Ten quantum particles joined as a tree with seven leaves: bounds from springs

Ten distinguishable particles of mass 1, except that numbers 1 and 6 have mass 2, move in the three-dimensional continuum at zero total momentum. They are bonded along 1–2, 1–3, 1–4, 1–5, 2–6, 2–10, 6–7, 6–8, 6–9, and H = Σpᵢ²/2mᵢ + Σ_bonds v(r), with ħ = 1. Bound the ground-state energy E for v = √r and v = r⁴.

Bounds are rounded outwards (lower ones down, upper ones up), and the constants in their formulas in the safe direction. Percentages come from the printed numbers.

If the kinetic energy is at least Σap², with each p conjugate to its bond, then E is at least the sum of the lowest levels e(a) of ap² + v. The naive split divides each particle's 1/2m equally among its bonds. Any springs kr²/2 on the bonds give a split that wastes nothing: if their ground state has ⟨r²⟩ = (3/2)D on a bond, then a = kD²/2 and p = Σₗ⟨rₗ·r⟩pₗ/⟨r²⟩ (optimized Hall–Post). In the tables D, a and e are rounded down in turn, and sums count each bond of a row. For k = 1 the normal modes' z = ω² solve (z − 1)⁴(z − 4)(2z² − 6z + 1)(2z² − 6z + 3) = 0, and are 0.177, 0.634, 1, 1, 1, 1, 2.37, 2.82, 4, so Σω = ΣD ≈ 10.44.
bonds | naive a | D | a
1–2, 2–6 | 1/16 + 1/6 = 11/48 | 1.02011 | 0.52031
1–3, 1–4, 1–5, 6–7, 6–8, 6–9 | 1/16 + 1/2 = 9/16 | 1.17979 | 0.69595
2–10 | 1/6 + 1/2 = 2/3 | 1.31644 | 0.86650

For v = √r, scaling gives e(a) ≥ 1.83339 a^(1/5). The best springs obey k ∝ 1/D^(3/4), solved by iteration (0.09 s) and rounded.
bond | naive e | e at k = 1 | tuned k | D | a | e
1–2 (×2) | 1.365 | 1.60881 | 1 | 1.03092 | 0.53139 | 1.61561
1–3 (×6) | 1.634 | 1.70518 | 0.85 | 1.27800 | 0.69414 | 1.70429
2–10 | 1.690 | 1.78159 | 0.76 | 1.49432 | 0.84853 | 1.77414
Summing over bonds gives E ≥ 14.224 (naive), 15.23029 (k = 1) and 15.23110 (tuned k). Parabolas α + 0.196 kr²/2 that touch v lie above it, so envelope theory gives Σα + (3/2)Σω ≤ 9.664 + 14.574 × √0.196, and E ≤ 16.117. A Gaussian with variances sD has ⟨H⟩ ≤ 3.6433/s + 11.717 s^(1/4), so E ≤ 15.300 at s = 1.19. Write it as exp(−ρ²/4s). Any function of this hyperradius ρ sees at most −0.53975∇² + 5.1762 √ρ in 27 dimensions, the operator that reproduces those terms, so E ≤ 15.290. On a tree, a product of two-body ground states has no cross terms, so E ≤ 8 e(3/4) + e(1) ≤ 15.681, as e(1) ≤ 1.8334.
Thus 15.23110 ≤ E ≤ 15.290. Relative to the best upper bound, the three splits fall short by 7.0%, 0.39% and 0.39%, and the envelope misses by 5.4%. Tuning the springs closes 1% of the gap left at k = 1.

For v = r⁴, scaling gives e(a) ≥ 3.79967 a^(2/3). The best springs obey k ∝ D, solved by iteration (0.1 s) and rounded.
bond | naive e | e at k = 1 | tuned k | D | a | e
1–2 (×2) | 1.422 | 2.45803 | 0.84 | 1.10527 | 0.51308 | 2.43520
1–3 (×6) | 2.589 | 2.98399 | 0.93 | 1.22431 | 0.69700 | 2.98699
2–10 | 2.899 | 3.45349 | 1 | 1.32476 | 0.87749 | 3.48262
Summing over bonds gives E ≥ 21.277 (naive), 26.27349 (k = 1) and 26.27496 (tuned k). Parabolas α + 3.97 kr²/2 that touch v lie below it, so envelope theory gives Σα + (3/2)Σω ≥ −7.488 + 15.019 × √3.97, and E ≥ 22.437. A Gaussian with variances sD has ⟨H⟩ ≤ 3.7550/s + 197.89 s², so E ≤ 26.607 at s = 0.212. Functions of its hyperradius see at most −0.55630∇² + 0.25274 ρ⁴ in 27 dimensions, so E ≤ 26.546. On a tree, a product of two-body ground states has no cross terms, so E ≤ 8 e(3/4) + e(1) ≤ 28.893, as e(1) ≤ 3.79968.
Thus 26.27496 ≤ E ≤ 26.546. Relative to the best upper bound, the three splits fall short by 20%, 1.0% and 1.0%, and the envelope misses by 15%. Tuning the springs closes under 1% of the gap left at k = 1.